The best order of 9 unequal ions in a linear harmonic trap

9 classical particles move on the x axis: 6 of kind A (charge q = 1, trap energy 1.5x²), 2 of kind B (charge q = 2, trap energy 2x²) and 1 of kind C (charge q = 3, trap energy 1.5x²). A pair at distance r adds qq′/r. Find the order in the ground state, and enclose its energy E₀.

Bounds, including the cost of other orders, are rounded outwards (lower ones down, upper ones up), and the closest rival's energy down and its slack up. Percentages come from the printed bounds.

Clusters first. Write each trap energy as kx²/2. The k total 29, so Lagrange's identity bounds the trap energy below by Σ_pairs kk′r²/58, and each pair can be minimized alone.
pair | number | energy | best r | minimum
AA | 15 | (9/58)r² + 1/r | 1.477 | 1.0156
AB | 12 | (6/29)r² + 2/r | 1.691 | 1.7743
AC | 6 | (9/58)r² + 3/r | 2.13 | 2.1125
BB | 1 | (8/29)r² + 4/r | 1.935 | 3.1001
BC | 2 | (6/29)r² + 6/r | 2.438 | 3.6908
So E₀ ≥ 59.68. The sum of a triple's three such pair energies has the minimum (certified as below) AAA 3.399 (×20), AAB 5.005 (×30), AAC 5.598 (×15), BAB 7.171 (×6), BAC 7.961 (×12), BBC 11.348 (×1). Each pair lies in 7 triples, and dividing the total by 7 gives E₀ ≥ 64.57. The 126 clusters of 4, divided by 21, give 68.26. The 126 clusters of 5, divided by 35, give 71.27.

In a fixed order each pair energy is convex in x′ − x, so it lies above its tangent at trial positions, a constant force qq′/r². The particles then decouple. With G the net force on one from the others, minimizing kx²/2 − Gx gives E ≥ E_trial − Σ (kx − G)²/(2k) for that whole order. Take BAAAAAABC at −2.03, −1.326, −0.877, −0.464, −0.065, 0.336, 0.757, 1.365, 2.525. For each later particle, a row gives the distance, the pair energy and the force on that particle.
B₁ | 0.704, 2.84091, 4.0354 | 1.153, 1.73461, 1.5044 | 1.566, 1.27714, 0.8155 | 1.965, 1.01781, 0.518 | 2.366, 0.84531, 0.3573 | 2.787, 0.71762, 0.2575 | 3.395, 1.1782, 0.347 | 4.555, 1.31723, 0.2892
A₂ | 0.449, 2.22717, 4.9603 | 0.862, 1.16009, 1.3458 | 1.261, 0.79302, 0.6289 | 1.662, 0.60168, 0.362 | 2.083, 0.48008, 0.2305 | 2.691, 0.74322, 0.2762 | 3.851, 0.77902, 0.2023
A₃ | 0.413, 2.42131, 5.8627 | 0.812, 1.23153, 1.5167 | 1.213, 0.8244, 0.6796 | 1.634, 0.612, 0.3745 | 2.242, 0.89206, 0.3979 | 3.402, 0.88183, 0.2592
A₄ | 0.399, 2.50627, 6.2814 | 0.8, 1.25, 1.5625 | 1.221, 0.819, 0.6708 | 1.829, 1.09349, 0.5979 | 2.989, 1.00368, 0.3358
A₅ | 0.401, 2.49377, 6.2189 | 0.822, 1.21655, 1.48 | 1.43, 1.3986, 0.978 | 2.59, 1.1583, 0.4472
A₆ | 0.421, 2.3753, 5.642 | 1.029, 1.94363, 1.8889 | 2.189, 1.37049, 0.6261
A₇ | 0.608, 3.28947, 5.4103 | 1.768, 1.69683, 0.9597
B₈ | 1.16, 5.17241, 4.459
particle | G | kx | slack
B₁ | −8.1243 | −8.12 | 2.3×10⁻⁶
A₂ | −3.9706 | −3.978 | 9.1×10⁻⁶
A₃ | −2.6259 | −2.631 | 4.3×10⁻⁶
A₄ | −1.4244 | −1.392 | 0.00017
A₅ | −0.1791 | −0.195 | 4.2×10⁻⁵
A₆ | 1.0233 | 1.008 | 3.9×10⁻⁵
A₇ | 2.2853 | 2.271 | 3.4×10⁻⁵
B₈ | 5.4372 | 5.46 | 6.5×10⁻⁵
C₉ | 7.5785 | 7.575 | 2.0×10⁻⁶
The rows' pair energies sum to 10.92883 + 6.78428 + 6.86313 + 6.67244 + 6.26722 + 5.68942 + 4.9863 + 5.17241, and the trap adds 26.68099. The minimum for BAAAAAABC is therefore in [80.04465, 80.04503].

trial for BAAAAAABC | lower | upper | gap/E₀
equal spacing 0.6 from −2.4, matched to the equilibrium | 6 | 88 | 102%
equilibrium rounded to 0.1 | 77.5 | 80.3 | 3.5%
equilibrium rounded to 0.01 | 80.010 | 80.048 | 0.047%
equilibrium rounded to 0.001 | 80.04465 | 80.04503 | 0.00047%
Measured from the final upper bound, the cluster bounds leave 25%, 19%, 15% and 11%.

The closest rival, BBAAAAAAC, taken at −2.117, −1.269, −0.685, −0.271, 0.129, 0.533, 0.955, 1.428, 2.425, has the unbalanced forces 0.0001, 0.008, −0.029, 0.021, 0.038, −0.052, 0.011, 0.013, −0.008, so it can't go below its energy less its slack, 80.0820 − 0.0010 = 80.081. Certifying all 128 orders (up to reflection) at their equilibria, in interval arithmetic, took 0.3 s. The table has the lowest 14 and the highest two.
rank | order | spacings | E, at least
1 | BAAAAAABC | 0.70, 0.45, 0.41, 0.40, 0.40, 0.42, 0.61, 1.16 | 80.04500
2 | BBAAAAAAC | 0.85, 0.58, 0.41, 0.40, 0.40, 0.42, 0.47, 1.00 | 80.0820
3 | BAAAAABAC | 0.70, 0.45, 0.41, 0.40, 0.41, 0.55, 0.60, 1.01 | 80.592
4 | BABAAAAAC | 0.71, 0.57, 0.54, 0.41, 0.40, 0.42, 0.47, 1.00 | 80.611
5 | BAAAABAAC | 0.70, 0.45, 0.41, 0.41, 0.53, 0.55, 0.48, 1.00 | 80.909
6 | BAABAAAAC | 0.70, 0.45, 0.53, 0.52, 0.41, 0.42, 0.47, 1.00 | 80.918
7 | BAAABAAAC | 0.70, 0.45, 0.42, 0.52, 0.53, 0.43, 0.47, 1.00 | 81.015
8 | ABAAAAABC | 0.66, 0.60, 0.42, 0.40, 0.40, 0.42, 0.61, 1.16 | 81.16
9 | ABAAAABAC | 0.66, 0.60, 0.42, 0.40, 0.41, 0.55, 0.60, 1.01 | 81.71
10 | ABBAAAAAC | 0.66, 0.73, 0.54, 0.41, 0.40, 0.42, 0.47, 1.00 | 81.82
11 | AABAAAABC | 0.53, 0.57, 0.55, 0.41, 0.40, 0.42, 0.61, 1.16 | 81.87
12 | ABAAABAAC | 0.66, 0.60, 0.42, 0.41, 0.53, 0.54, 0.48, 1.00 | 82.04
13 | ABABAAAAC | 0.66, 0.60, 0.54, 0.52, 0.41, 0.42, 0.47, 1.00 | 82.07
14 | ABAABAAAC | 0.66, 0.60, 0.42, 0.52, 0.52, 0.43, 0.47, 1.00 | 82.15
127 | AAAACBBAA | 0.52, 0.44, 0.41, 0.59, 0.76, 0.68, 0.56, 0.52 | 92.48
128 | AAABCBAAA | 0.52, 0.44, 0.52, 0.75, 0.75, 0.52, 0.44, 0.52 | 93.01
The first equilibrium's energy is at most 80.04501. So 80.04500 ≤ E₀ ≤ 80.04501, and the ground state is BAAAAAABC. Any inequivalent order costs at least 0.036 more, about 0.045% of E₀.